Classical Heisenberg spins on the rectangular lattice, with J₁, J₂, J₃, J₄ and J₇

The infinite rectangular lattice consists of the integer points (x, y), with metric R² = x² + 2y². Each site has a classical unit vector S in three dimensions, and H = Σ J Sᵢ·Sⱼ, counting each pair once, with couplings labelled by symmetry class.

class | R² | example | pairs per site
1 | 1 | (0,0) to (1,0) | 1
2 | 2 | (0,0) to (0,1) | 1
3 | 3 | (0,0) to (1,1) | 2
4 | 4 | (0,0) to (2,0) | 1
7 | 9 | (0,0) to (1,2) | 2

Bound the ground-state energy per site, E₀, for (J₁, J₂, J₃, J₄, J₇) = (−12, 7, −3, 4, 2), (5, −1, 1, 3, 1), (8, −2, −2, 7, −3) and (10, 5, 1, 4, −2).

Decimal bounds are rounded outwards (lower ones down, upper ones up). The field that saturates the spins is rounded up, and gaps come from the printed bounds.

The Luttinger–Tisza method relaxes |S| = 1 on every site to ⟨|S|²⟩ = 1 on average. The energy is then a quadratic form in Fourier modes, so E₀ ≥ min λ(k), where λ is Λ = ½ Σ J e^(ik·r), summed over the separations r. Here k·r = ux + vy.
Λ = J₁ cos u + J₂ cos v + 2J₃ cos u cos v + J₄ cos 2u + 2J₇ cos u cos 2v

Symmetric points of the zone give:
k₁ = (0°, 0°): J₁ + J₂ + 2J₃ + J₄ + 2J₇
k₂ = (180°, 0°): J₂ + J₄ − J₁ − 2J₃ − 2J₇
k₃ = (0°, 180°): J₁ − J₂ − 2J₃ + J₄ + 2J₇
k₄ = (180°, 180°): 2J₃ + J₄ − J₁ − J₂ − 2J₇

For (−12, 7, −3, 4, 2), in terms of each class's mean C = ⟨Sᵢ·Sⱼ⟩, the energy per site is E = −12C₁ + 7C₂ − 6C₃ + 4C₄ + 4C₇ ≥ −33. A squared sum of the spins a, b, c, … of a cluster is never negative, and averaging it over the cluster's symmetry images constrains these means. Brackets give the classes of its pairs. Elaborate squares can do better than simple ones, but are listed only where they match the best bound from λ.
On the straight row a (0,0), b (1,0), c (2,0) [ab, bc in class 1; ac in 4], L₁ = ⟨|a − b + c|²⟩ = 3 − 4C₁ + 2C₄ ≥ 0.
On the 4-site cluster a (−1,0), b (1,0), c (0,1), d (0,2) [cd in 2; ac, bc in 3; ab in 4; ad, bd in 7], L₂ = ⟨|a + b + c + 2d|²⟩ = 7 + 4C₂ + 4C₃ + 2C₄ + 8C₇ ≥ 0.
On the rectangle a (0,0), b (1,0), c (0,1), d (1,1) [ab, cd in 1; ac, bd in 2; ad, bc in 3], ⟨|a − b + c − d|²⟩ = 4 − 4C₁ + 4C₂ − 4C₃, so L₃ = 1 − C₁ + C₂ − C₃ ≥ 0.
On (0,0), (2,0), (1,2) [ab in 4; ac, bc in 7], L₄ = ⟨|a + b + c|²⟩ = 3 + 2C₄ + 4C₇ ≥ 0.
On the sites of L₁, ⟨|2b − a − c|²⟩ = 6 − 8C₁ + 2C₄, so L₅ = 3 − 4C₁ + C₄ ≥ 0. So E + 55/4 = (7/8)L₁ + (1/8)L₂ + (13/2)L₃ + (3/4)L₄ + (1/2)L₅ ≥ 0.
In floating point, λ = −3, 25, −5, −1 at the symmetric points. The least found is −12.0377, at k = (14.5°, 94.4°). A grid of N steps along each reciprocal period misses at most B(2π/N)²/8, where B sums bounds on Λ's second derivatives in those phases. With B = 67, the grids N = 8, 64, 8192 (refined only where needed, in interval arithmetic) have the least λ = −12, −12.0350, −12.03768, and so prove E₀ ≥ −17.2, −12.116, −12.0377.
Coplanar spins at azimuth k·r on the site at r, with k = (14.5°, 94.4°), all at polar angle 90° (as whenever none is given), have C = (0.96815, −0.07672, −0.07428, 0.87462, −0.95675) and E ≤ −12.0376. So −12.0377 ≤ E₀ ≤ −12.0376. Relative to the size of the upper bound, the gaps were 174% (bonds), 14% (squares) and 0.00083% (Luttinger–Tisza, all from the grid and rounding). The lower bound used only ⟨|S|²⟩ = 1, so it holds for every mode. The uniform mode has eigenvalue −3, so at magnetization M, E ≥ −12.0377 + 9.0377M², and a field h ≥ 18.08, which adds −hM, saturates the spins.

For (5, −1, 1, 3, 1), E = 5C₁ − C₂ + 2C₃ + 3C₄ + 2C₇ ≥ −13.
On the sites of L₄, L₆ = ⟨|2a + 2b + 3c|²⟩ = 17 + 8C₄ + 24C₇ ≥ 0.
On (0,0), (2,0), (1,1) [ac, bc in 3; ab in 4], L₇ = ⟨|2a + 2b + 3c|²⟩ = 17 + 24C₃ + 8C₄ ≥ 0.
On the sites of L₁, L₈ = ⟨|2a + 3b + 2c|²⟩ = 17 + 24C₁ + 8C₄ ≥ 0. So E + 59/8 = (1/12)L₆ + (1/12)L₇ + (5/24)L₈ + (1 − C₂) ≥ 0.
Here λ = 11, −7, 9, −1 at the symmetric points. A numerical search suggests the line k = (q, 0). Along it, with t = cos q, λ = 6t² + 9t − 4, which is least at t = −3/4, where it is −59/8. The least found is −59/8, at k = (138.6°, 0°).
Coplanar spins with k = (138.6°, 0°) have C = (−0.75011107, 1, −0.75011107, 0.12533323, −0.75011107) and E ≤ −7.3749. So −59/8 ≤ E₀ ≤ −7.3749. The gaps were 76% (bonds) and 0.0014% (squares, at the level of rounding).

For (8, −2, −2, 7, −3), E = 8C₁ − 2C₂ − 4C₃ + 7C₄ − 6C₇ ≥ −27.
On the sites of L₄, L₉ = ⟨|a + b − c|²⟩ = 3 + 2C₄ − 4C₇ ≥ 0.
On the sites of L₁, L₁₀ = ⟨|a + b + c|²⟩ = 3 + 4C₁ + 2C₄ ≥ 0.
On a (−1,0), b (0,0), c (1,0), d (0,2) [ab, bc in 1; ac in 4; bd in a further class 6, with R² = 8; ad, cd in 7], ⟨|2a + b + 2c − d|²⟩ = 10 + 8C₁ + 8C₄ − 8C₇ − 2C₆, so 5 + 4C₁ + 4C₄ − 4C₇ − C₆ ≥ 0. On a (0,−1), b (−1,0), c (0,0), d (1,0), e (0,1) [bc, cd in 1; ac, ce in 2; ab, ad, be, de in 3; bd in 4; ae in 6], ⟨|2b + 2c + 2d − a − e|²⟩ = 14 + 16C₁ − 8C₂ − 16C₃ + 8C₄ + 2C₆, so 7 + 8C₁ − 4C₂ − 8C₃ + 4C₄ + C₆ ≥ 0. Adding these two cancels C₆ and leaves 12 + 12C₁ − 4C₂ − 8C₃ + 8C₄ − 4C₇ ≥ 0, or L₁₁ = 3 + 3C₁ − C₂ − 2C₃ + 2C₄ − C₇ ≥ 0. So E + 21/2 = L₉ + (1/2)L₁₀ + 2L₁₁ ≥ 0.
Here λ = 3, 7, 15, 3 at the symmetric points. The least found is −21/2, at k = (120°, 90°).
Coplanar spins with k = (120°, 90°) have C = (−1/2, 0, 0, −1/2, 1/2) and E = −21/2. So E₀ = −21/2. The gaps were 157% (bonds) and 0 (squares).

For (10, 5, 1, 4, −2), E = 10C₁ + 5C₂ + 2C₃ + 4C₄ − 4C₇ ≥ −25.
On the sites of L₂, L₁₂ = ⟨|c + 2d − a − b|²⟩ = 7 + 4C₂ − 4C₃ + 2C₄ − 8C₇ ≥ 0.
On the sites of L₃, ⟨|a + b + c + d|²⟩ = 4 + 4C₁ + 4C₂ + 4C₃, so L₁₃ = 1 + C₁ + C₂ + C₃ ≥ 0. So E + 93/8 = (1/8)L₈ + (1/4)L₉ + (7/8)L₁₀ + (3/8)L₁₂ + (7/2)L₁₃ ≥ 0.
Here λ = 17, 1, 3, −5 at the symmetric points. The least found is −10.5320, at k = (143.9°, 105.2°). With B = 55, the grids N = 8, 64, 8192 have the least λ = −10, −10.5233, −10.53198, and so prove E₀ ≥ −14.3, −10.590, −10.5320.
Coplanar spins with k = (143.9°, 105.2°) have C = (−0.80799, −0.26219, 0.21185, 0.30570, 0.69690) and E ≤ −10.5319. So −10.5320 ≤ E₀ ≤ −10.5319. The gaps were 137% (bonds), 10% (squares) and 0.00095% (Luttinger–Tisza, all from the grid and rounding).